Four bosons on a ring with a barrier

Four bosons (ħ = m = 1) move in the continuum on a ring of circumference 12, with −6 ≤ x ≤ 6, in the potential v(x) = 0.2χ[−0.5, 0.5], where χ is 1 on its interval and 0 elsewhere. They have the softened dipolar repulsion w(r) = 1/(r² + 0.5625)^(3/2) along the chord r = (12/π)|sin(πΔx/12)|. E is the lowest level without flux. What does a flux Φ of half a quantum do?

Bounds, including those on w and one-particle levels, are rounded outwards (lower ones down, upper ones up). Gaps come from the printed numbers.

The lowest one-particle levels are:
Φ | orbital | free wavenumber | energy to first order in v | certified at least
0 | 1 | 0 | 0 + 0.017 | 0.012
0 | 2, 3 | ±(1/6)π | 0.137 + 0.017 ± 0.016 | 0.137, 0.168
0 | 4, 5 | ±(1/3)π | 0.548 + 0.017 ± 0.014 | 0.551, 0.579
½ | 1, 2 | ±(1/12)π | 0.034 + 0.017 ± 0.016 | 0.034, 0.061
Dropping w gives E ≥ 4 × 0.012 = 0.048, and w ≥ w(12/π) ≥ 0.016 for each of six pairs raises that to 0.144.

A preliminary trial state gives E ≤ 1.07. Bazley's inequality w ≥ P[P(w + c)⁻¹P]⁻¹P − c holds for any projection P and shift c > 0. If P keeps the orbital products with energy under the cutoff 1.07 + 6c, all others stay at or above 1.07, and a finite matrix gives the bound. Projected singly, the pairs in the orbitals (1,1,1,1), even or odd under exchange, would trade means for harmonic means:
pair | number | ⟨w⟩ | 1/⟨1/(w + 0.05)⟩ − 0.05
(1,1) even | 6 | 0.323 | 0.065
First order is about 0.048 + 6 × 0.323 ≈ 1.986. The cutoff 1.37 keeps 46 states and gives 0.814. The best trial state's main configurations in the first eight orbitals have these uncertified weights.
orbitals | energy | in that matrix's lowest state | in the best trial state
(1,1,1,1) | 4 × 0.012 = 0.048 | 0.5705 | 0.4900
(1,1,2,2) | 2 × 0.012 + 2 × 0.137 = 0.298 | 0.1373 | 0.1148
(1,1,3,3) | 2 × 0.012 + 2 × 0.168 = 0.360 | 0.0878 | 0.0752
(1,1,1,3) | 3 × 0.012 + 0.168 = 0.204 | 0.0706 | 0.0730
(1,2,3,4) | 0.012 + 0.137 + 0.168 + 0.551 = 0.868 | 0.0403 | 0.0484
(1,1,4,4) | 2 × 0.012 + 2 × 0.551 = 1.126 | 0.0165 | 0.0259
(1,2,2,5) | 0.012 + 2 × 0.137 + 0.579 = 0.865 | 0.0190 | 0.0241
all others | – | 0.0580 | 0.1486

Rayleigh–Ritz gives upper bounds, and gaps are relative to w's effect, 0.966.
c | cutoff | states | lower | upper | gap | time
0.05 | 1.37 | 46 | 0.81 | 1.17 | 37% | 30 ms
0.2 | 2.27 | 114 | 0.93 | 1.07 | 14% | 40 ms
0.5 | 4.07 | 322 | 0.991 | 1.020 | 3.0% | 70 ms
1 | 7.07 | 849 | 1.0091 | 1.0141 | 0.52% | 0.29 s
At the fixed cutoff 4.07, c = 0.025 gives 0.951, c = 0.25 gives 0.980, c = 0.5 gives 0.991 and c = 0.55 gives only the omitted states' 4.07 − 6 × 0.55 = 0.77. Altogether 1.0091 ≤ E ≤ 1.0141.

The same method encloses the other state.
state | bound without w | main orbitals and weight | lower | upper | minus E
lowest level at Φ = ½ | 0.136 | (1,1,2,2), 36% | 1.1334 | 1.1383 | [0.1193, 0.1292]
The flux raises the ground state by between 0.1193 and 0.1292.

Other repulsions give:
w | ground state at Φ = 0 | at Φ = ½ | shift
0.1/(r² + 0.5625)^(3/2) | [0.2117, 0.2129] | [0.3340, 0.3370] | [0.1211, 0.1253]
0.25/(r² + 0.5625)^(3/2) | [0.3961, 0.4022] | [0.5252, 0.5314] | [0.1230, 0.1353]
0.5/(r² + 0.5625)^(3/2) | [0.637, 0.650] | [0.766, 0.778] | [0.116, 0.141]
1.5/(r² + 0.5625)^(3/2) | [1.2863, 1.2941] | [1.4076, 1.4151] | [0.1135, 0.1288]